First hole band in a continuum model of MoSe₂/WS₂ at 3°

Take a moiré period of 5.0 nm and a mass of 0.6 mₑ, rounded so that a wave p = (h, j), in reciprocal vectors 60° apart, costs 134|p|² = 134(h² + hj + j²) meV. Summing over g = (1, 0), (−1, 1), (0, −1), and with illustrative couplings, one valley's holes see −42 Σ cos(g·r + 140°). K is (1/3, 1/3). With bands E₁(k) ≤ E₂(k) ≤ …, bound the first one's width W and the gap Δ = min E₂ − max E₁.

Bounds not marked as approximate are rounded outwards (lower ones down, upper ones up), scaled squared distances up and margins down. Percentages and bounds on W and Δ come from the printed numbers.

The potential is at least −118.5, so H ≥ 134|p|² − 118.5. Using that on the waves beyond a cutoff, in the Schur complement, gives a lower matrix to set against Ritz's. At Γ and ±K, combine each wave with its turns by 120°, which takes (1, 0) to (−1, 1), and by 240°, weighted by 1, ωᵐ and ω²ᵐ, with ω = exp(2πi/3). H conserves this rotation index m, and the waves with |p|² ≤ 1/3 give these small matrices:

k | m | diagonal entry | lowest level ≤ | with more waves
Γ | 0 | 0 | 0 | [−21.7, −21.6]
Γ | 1 | – | – | [107.8, 107.9]
Γ | 2 | – | – | [107.8, 107.9]
K | 0 | 134/3 − 42 cos 140° ≈ 76.84 | 76.9 | [63.7, 63.8]
K | 1 | 134/3 − 42 cos 260° ≈ 51.96 | 52.0 | [47.5, 47.6]
K | 2 | 134/3 − 42 cos 20° ≈ 5.20 | 5.2 | [−7.4, −7.3]

Time reversal gives −K the levels of K, with m = 1 and 2 exchanged. In the whole zone |k| ≤ 1/√3, and one lower matrix serves for all levels below 106 if the omitted waves lie higher:

waves | omitted waves at least | upper − lower for E₁ and E₂ at the corners
13 | 134(√4 − 1/√3)² − 118.5 ≈ 153 | up to about 13
19 | 134(√7 − 1/√3)² − 118.5 ≈ 455 | up to about 0.11
37 | 134(√12 − 1/√3)² − 118.5 ≈ 998 | up to about 0.00016

The symmetry k → −k, the rotations and a mirror with complex conjugation leave 1/12 of the zone, a triangle with corners Γ = (0, 0), M = (1/2, 0) and K = (1/3, 1/3). Cut it into cells, and let μ ≤ E₁ be the lower matrix's least eigenvalue. For any point c, μ − 134|k − c|² is concave in k, so its least value at the corners bounds the whole cell. With rounded entries, four triangles give E₁ ≥ −22.1:

corners | μ there | c | 134 × squared distance to c | least difference
Γ, (1/4, 0), (1/12, 1/12) | −21.7, −16.6, −19.9 | (0.05, 0) | 0.4, 5.4, 1.5 | −22.1
(1/12, 1/12), (1/4, 0), (1/6, 1/6) | −19.9, −16.6, −15.1 | (1/12, 1/12) | 0, 2.8, 2.8 | −19.9
(1/6, 1/6), M, K | −15.1, −9.4, −7.4 | (0.25, 0.14) | 0.8, 6.4, 8.1 | −15.9
(1/4, 0), M, (1/6, 1/6) | −16.6, −9.4, −15.1 | (0.25, 0.04) | 0.3, 7.3, 1.7 | −16.9

From above, freeze each cell's lowest state at its centre. Its energy is convex in k, so the corners prove E₁ ≤ −2.0, as the worst cell keeps the better bound that the same test gave on a larger cell, from which it was cut:

corners | frozen state's energy there | bound kept from a larger cell
Γ, (1/4, 0), (1/6, 1/6) | −20.0, −15.9, −13.8 | –
(1/6, 1/6), (1/3, 1/12), K | −12.2, −10.5, −0.7 | −2.0 on (1/6, 1/6), M, K
(1/4, 0), M, (1/6, 1/6) | −15.3, −3.0, −13.5 | –
(1/3, 1/12), M, K | −9.3, −7.4, −2.7 | –

E₂ is bounded from below like E₁, after adding to the lower matrix a large multiple of the projector on the centre's lowest state, which has rank one. Conversely, E₁ ≤ −21.69695 at Γ, E₁ ≥ −7.35163 at K and E₂ ≤ 43.71220 at M, so Δ ≤ 51.06383 and W ≥ 14.34532. The slack is the distance to that, as a share of it. Now bisect the worst cell repeatedly, each half keeping its parent's bound if that is better. Here the corner values and distances aren't rounded.

triangles, at most | min E₁ ≥ | max E₁ ≤ | min E₂ ≥ | W ≤ | slack | time
4 | −22.1 | −2.0 | 39.9 | 20.1 | 40% | 88 ms
16 | −21.70 | −7.12 | 43.63 | 14.58 | 1.6% | 0.4 s
64 | −21.69701 | −7.35150 | 43.71209 | 14.34551 | 0.0013% | 1.2 s

So 14.34532 ≤ W ≤ 14.34551 and 51.06359 ≤ Δ ≤ 51.06383 meV. The band is isolated, with Δ/W ≥ 3.5, and has m = 0, 2 and 1 at Γ, K and −K.

As the amplitude varies from its 42 meV, these are the lowest state's m and the least margin by which it lies below the next:

amplitude | Γ | K | −K
2 | 0, by 132 | 2, by 2.2 | 1, by 2.2
6 | 0, by 128 | 2, by 6.9 | 1, by 6.9
20 | 0, by 121 | 2, by 24 | 1, by 24
60 | 0, by 137 | 2, by 80 | 1, by 80